Ground-state bootstrap of a Kerr oscillator with one-photon driving

A bosonic mode a has, with no cut-off on the number of quanta,
  H = a†²a² + a†a − 0.5(a† + a) + 0.25(a†³a + a†a³).
Bound its lowest eigenvalue E₀ on both sides.

Bounds, including derived ones, are rounded outwards (lower ones down, upper ones up). Widths and growth factors come from the printed numbers, and keep two significant digits.

Means are taken in a ground state, averaged over complex conjugation, so they are real. The equation of motion is
  [a, H] = 0.75a†²a + 2a†a² + 0.25a³ + a − 0.5
For y(m, n) = ⟨a†ᵐaⁿ⟩, stationarity is the recursion
  0.25(m − 3n) y(m + 2, n) + 2(m − n) y(m + 1, n + 1) + 0.25(3m − n) y(m, n + 2) − 0.75n(n − 1) y(m + 1, n − 1) + (m − n)(m + n) y(m, n) + 0.75m(m − 1) y(m − 1, n + 1) + 0.5n y(m, n − 1) − 0.5m y(m − 1, n) − 0.25n(n − 2)(n − 1) y(m, n − 2) + 0.25m(m − 2)(m − 1) y(m − 2, n) = 0
Some of its first cases, as ⟨[O, H]⟩ = 0, are
  O = a: 0.25⟨a³⟩ + 2.75⟨a†a²⟩ + ⟨a⟩ − 0.5 = 0
  O = a²: 0.5⟨a⁴⟩ + 4⟨a†a³⟩ + 1.5⟨a†²a²⟩ + 4⟨a²⟩ + 1.5⟨a†a⟩ − ⟨a⟩ = 0
  O = a†a²: −0.25⟨a†a⁴⟩ + 3.25⟨a†²a³⟩ + 4.5⟨a†a²⟩ + 0.5⟨a²⟩ − ⟨a†a⟩ = 0
  O = a³: 0.75⟨a⁵⟩ + 6⟨a†a⁴⟩ + 2.25⟨a†²a³⟩ + 9⟨a³⟩ + 4.5⟨a†a²⟩ − 1.5⟨a²⟩ + 1.5⟨a⟩ = 0
No operator lowers the ground energy, so ⟨O†[H, O]⟩ ≥ 0:
  O = a: −⟨a†a³⟩ − 2⟨a†²a²⟩ − ⟨a†a⟩ + 0.5⟨a⟩ ≥ 0
  O = a†: ⟨a†a³⟩ + 2⟨a†²a²⟩ + 1.5⟨a²⟩ + 5⟨a†a⟩ − 0.5⟨a⟩ + 1 ≥ 0
  O = a†a: −⟨a†a³⟩ + 0.5⟨a⟩ ≥ 0
  O = a²: −2⟨a†²a⁴⟩ − 4⟨a†³a³⟩ − 1.5⟨a†a³⟩ − 4⟨a†²a²⟩ + ⟨a†a²⟩ ≥ 0
  O = a†²: 2⟨a†²a⁴⟩ + 4⟨a†³a³⟩ + 11.5⟨a†a³⟩ + 28⟨a†²a²⟩ − ⟨a†a²⟩ + 12⟨a²⟩ + 40⟨a†a⟩ − 2⟨a⟩ + 8 ≥ 0

For a short certificate, H equals −0.232 + v†Gv, where the positive pivots of G's Gaussian elimination show that it is a sum of squares:
  v = (a², a†a, a, a†, 1), G = [0.93013, 0.25, 0.0183, 0, −0.1125; 0.25, 0.06987, −0.01511, −0.00319, −0.02107; 0.0183, −0.01511, 0.95869, 0.1125, −0.4449; 0, −0.00319, 0.1125, 0.01358, −0.05191; −0.1125, −0.02107, −0.4449, −0.05191, 0.21842], pivots ≈ 0.93, 0.0027, 0.81, 6.2×10⁻⁵, 3.1×10⁻⁴
So E₀ ≥ −0.232.

By themselves, squares O†O with O above degree 2 add nothing, since their leading terms can't cancel. They count in the rows that impose both ⟨O†O⟩ ≥ 0 and ⟨O†[H, O]⟩ ≥ 0. The table has the least and greatest ⟨H⟩ that the constraints allow, for all O up to a degree, from exactly checked semidefinite duals. The width between them is relative to 0.0261, the best upper bound's gain over the best coherent state, whose energy is about −0.2052.

constraints | free moments | lower | upper | width | seconds
squares only | 8 | −0.23152 | none | — | 0.02
both, degree 2 | 9 | −0.23152 | −0.2302 | 0.051 | 0.04
both, degree 3 | 12 | −0.231319059 | −0.2313173 | 6.7×10⁻⁵ | 0.09
both, degree 4 | 15 | −0.2313190180 | −0.2313190179 | 3.8×10⁻⁹ | 0.1

A trial state with 70 oscillator states gives E₀ ≤ −0.2313190179. With constraints left out at degree 3, each bound's distance from the opposite end of the best interval, [−0.2313190180, −0.2313190179], grows by the factor in brackets:

restriction | lower | upper
O above degree 2 only annihilates | −0.231419 (×2400) | −0.23034 (×570)
O above degree 2 has at most one creation operator | −0.2313269 (×190) | −0.23035 (×560)
⟨O†[H, O]⟩ ≥ 0 only to degree 2, stationarity kept | −0.231319066 (×1.2) | −0.23037 (×550)
⟨O†O⟩ only to degree 2 | −0.23152 (×4900) | −0.23090 (×240)

With ⟨H⟩ at most the trial state's energy, the constraints bound other means, beside uncertified values.

mean of | certified at degree 3 | an optimum with squares only
a†a | [0.18687, 0.18689] | 0.19
a†²a² | [0.01403, 0.01404] | 0.015
a† + a | [0.83484, 0.83486] | 0.83
a†² + a² | [0.12338, 0.12339] | 0.12

The best coherent state, rounded to a = 0.4, gives E₀ ≤ −0.2016. On the Fock states |0⟩, |1⟩, |2⟩, |3⟩,
  H = [0, −0.5, 0, 0; −0.5, 1, −0.5√2, 0.25√6; 0, −0.5√2, 4, −0.5√3; 0, 0.25√6, −0.5√3, 9],
and the vector (1, 0.46, 0.07, −0.02) gives E₀ ≤ −0.2297. The ratio ⟨a†²a²⟩/⟨a†a⟩² is in [0.4016, 0.4021], so the number distribution is narrower than Poisson's. The variance of a + a† is in [0.8001, 0.8003], below the vacuum's 1.